Three lower bounds compared for a linear rotor in an axial field

(a) A linear rotor has H = L² + V with V = 2 cos²θ − 6 cos³θ, in units of its rotational constant. E₀ is its lowest energy with L_z = 2. Bound E₀ by a solvable potential, by a factorization and by Temple's inequality.
(b) As in (a), with V = 4 cos²θ − 6 cos³θ.

Bounds are rounded outwards (lower ones down, upper ones up), and energy variances are rounded up. Gaps, percentages and ratios of misses come from the rounded numbers as printed.

(a) Writing ψ = f(θ) sin²θ e^(2iϕ) turns H into −∇² + V on f, where ∇²f = f″ + 5f′ cot θ, with weight sin⁵θ, and V gains the constant 6. With c = cos θ ∈ [−1, 1] and the constant 6 included, V = −6c³ + 2c² + 6.

Without V, level n is n(n + 5). Since
  V − 2 = −6c³ + 2c² + 4 = (1 − c)[6(c + 1/3)² + 10/3] ≥ 0
min–max gives E₀ ≥ 2.

For real W(θ), integrating ‖f′ + Wf‖² by parts gives H = A†A + U, with A = d/dθ + W and U = V + div W − W², where div W = W′ + 5W cot θ. As A†A ≥ 0, E₀ ≥ inf U, and a number lies under U if the difference can be written with no negative term. With W = (bc² + a) sin θ, U = b²c⁶ + (2ab − b²)c⁴ + (8b − 6)c³ + (a² − 2ab + 2)c² + (6a − 2b)c + 6 − a², and inf U is largest near a = 0.149 and b = 0.513. For W = (3c²/4 + 1/4) sin θ,
  div W = 6c³ and W² = −9c⁶/16 + 3c⁴/16 + 5c²/16 + 1/16
  U = 9c⁶/16 − 3c⁴/16 + 27c²/16 + 95/16
  U − 95/16 = 9c⁶/16 − 3c⁴/16 + 27c²/16 = (9/16)c²(c² − 1/6)² + 107c²/64 ≥ 0
so E₀ ≥ 95/16 > 5.937.

Let E₁ be the next level in this sector. Without V, level n is n(n + 5). Since
  V − 2 = −6c³ + 2c² + 4 = (1 − c)[6(c + 1/3)² + 10/3] ≥ 0
min–max gives E₁ ≥ 6 + 2 = 8. If E₁ ≥ ρ, then (H − E₀)(H − ρ) ≥ 0, so a state of mean energy η < ρ and variance σ² gives Temple's bounds η − σ²/(ρ − η) ≤ E₀ ≤ η.

For f = 1 + c/3, (H − 6)f = −2c⁴ − 16c³/3 + 2c² + 2c. Averaging over the normalized measure, ⟨cⁿ⁺²⟩/⟨cⁿ⟩ = (n + 1)/(n + 7) and odd moments vanish, so ⟨c²⟩ = 1/7, ⟨c⁴⟩ = 1/21, ⟨c⁶⟩ = 5/231 and ⟨c⁸⟩ = 5/429. Then
  ‖f‖² = ⟨c²/9 + 2c/3 + 1⟩ = 1/63 + 1 = 64/63
  (f, (H − 6)f) = ⟨−2c⁵/3 − 34c⁴/9 − 14c³/3 + 8c²/3 + 2c⟩ = −34/189 + 8/21 = 38/189
  ‖(H − 6)f‖² = ⟨4c⁸ + 64c⁷/3 + 184c⁶/9 − 88c⁵/3 − 52c⁴/3 + 8c³ + 4c²⟩ = 20/429 + 920/2079 − 52/63 + 4/7 = 908/3861
so η = 6 + (38/189)/(64/63) = 595/96 and σ² = (908/3861)/(64/63) − (19/96)² < 0.193. Thus E₀ ≥ 595/96 − 0.193/(8 − 595/96) > 6.090.

So 6.090 ≤ E₀ ≤ 6.198, a gap of 1.1% of the height above the bottom of the well (10.2). Numerically (uncertified) E₀ ≈ 6.1891. On the same scale the lower bounds 2.000, 5.937 and 6.090 miss it by 41%, 2.5% and 0.97%, and the upper by 0.087%. Here Temple's inequality comes 0.2521/0.0991 ≈ 2.5 times closer than the factorization.

(b) With c = cos θ ∈ [−1, 1] and the constant 6 included, V = −6c³ + 4c² + 6.

Without V, level n is n(n + 5). Since
  V − 4 = −6c³ + 4c² + 2 = (1 − c)[6(c + 1/6)² + 11/6] ≥ 0
min–max gives E₀ ≥ 4.

With W = ac² sin θ, U = a²c⁶ − a²c⁴ + (8a − 6)c³ + 4c² − 2ac + 6, and inf U is largest near a = 0.328. For W = (c²/2) sin θ,
  div W = 4c³ − c and W² = c⁴/4 − c⁶/4
  U = c⁶/4 − c⁴/4 − 2c³ + 4c² − c + 6
  U − 47/8 = c⁶/4 − c⁴/4 − 2c³ + 4c² − c + 1/8 = 2(c − 1/4)² + c²(1 − c)[(1 − c)[(1/4)(c + 1)² + 1/4] + 3/2] ≥ 0
so E₀ ≥ 47/8 = 5.875.

Without V, level n is n(n + 5). Since
  V − 4 = −6c³ + 4c² + 2 = (1 − c)[6(c + 1/6)² + 11/6] ≥ 0
min–max gives E₁ ≥ 6 + 4 = 10.

For f = 1 + c/4 − c²/4, (H − 6)f = 3c⁵/2 − 5c⁴/2 − 5c³ + c²/2 + 3c/2 + 1/2. Averaging over the normalized measure, ⟨cⁿ⁺²⟩/⟨cⁿ⟩ = (n + 1)/(n + 7) and odd moments vanish, so ⟨c²⟩ = 1/7, ⟨c⁴⟩ = 1/21, ⟨c⁶⟩ = 5/231, ⟨c⁸⟩ = 5/429 and ⟨c¹⁰⟩ = 1/143. Then
  ‖f‖² = ⟨c⁴/16 − c³/8 − 7c²/16 + c/2 + 1⟩ = 1/336 − 1/16 + 1 = 79/84
  (f, (H − 6)f) = ⟨−3c⁷/8 + c⁶ + 17c⁵/8 − 31c⁴/8 − 21c³/4 + 3c²/4 + 13c/8 + 1/2⟩ = 5/231 − 31/168 + 3/28 + 1/2 = 821/1848
  ‖(H − 6)f‖² = ⟨9c¹⁰/4 − 15c⁹/2 − 35c⁸/4 + 53c⁷/2 + 27c⁶ − 11c⁵ − 69c⁴/4 − 7c³/2 + 11c²/4 + 3c/2 + 1/4⟩ = 9/572 − 175/1716 + 45/77 − 23/28 + 11/28 + 1/4 = 349/1092
so η = 6 + (821/1848)/(79/84) = 11249/1738 and σ² = (349/1092)/(79/84) − (821/1738)² < 0.117. Thus E₀ ≥ 11249/1738 − 0.117/(10 − 11249/1738) > 6.4392.

So 6.4392 ≤ E₀ ≤ 6.4724, a gap of 0.39% of the height above the bottom of the well (8.47). Numerically (uncertified) E₀ ≈ 6.46690. On the same scale the lower bounds 4.0000, 5.8750 and 6.4392 miss it by 29%, 7.0% and 0.33%, and the upper by 0.065%. Here Temple's inequality comes 0.5919/0.0277 ≈ 21 times closer than the factorization.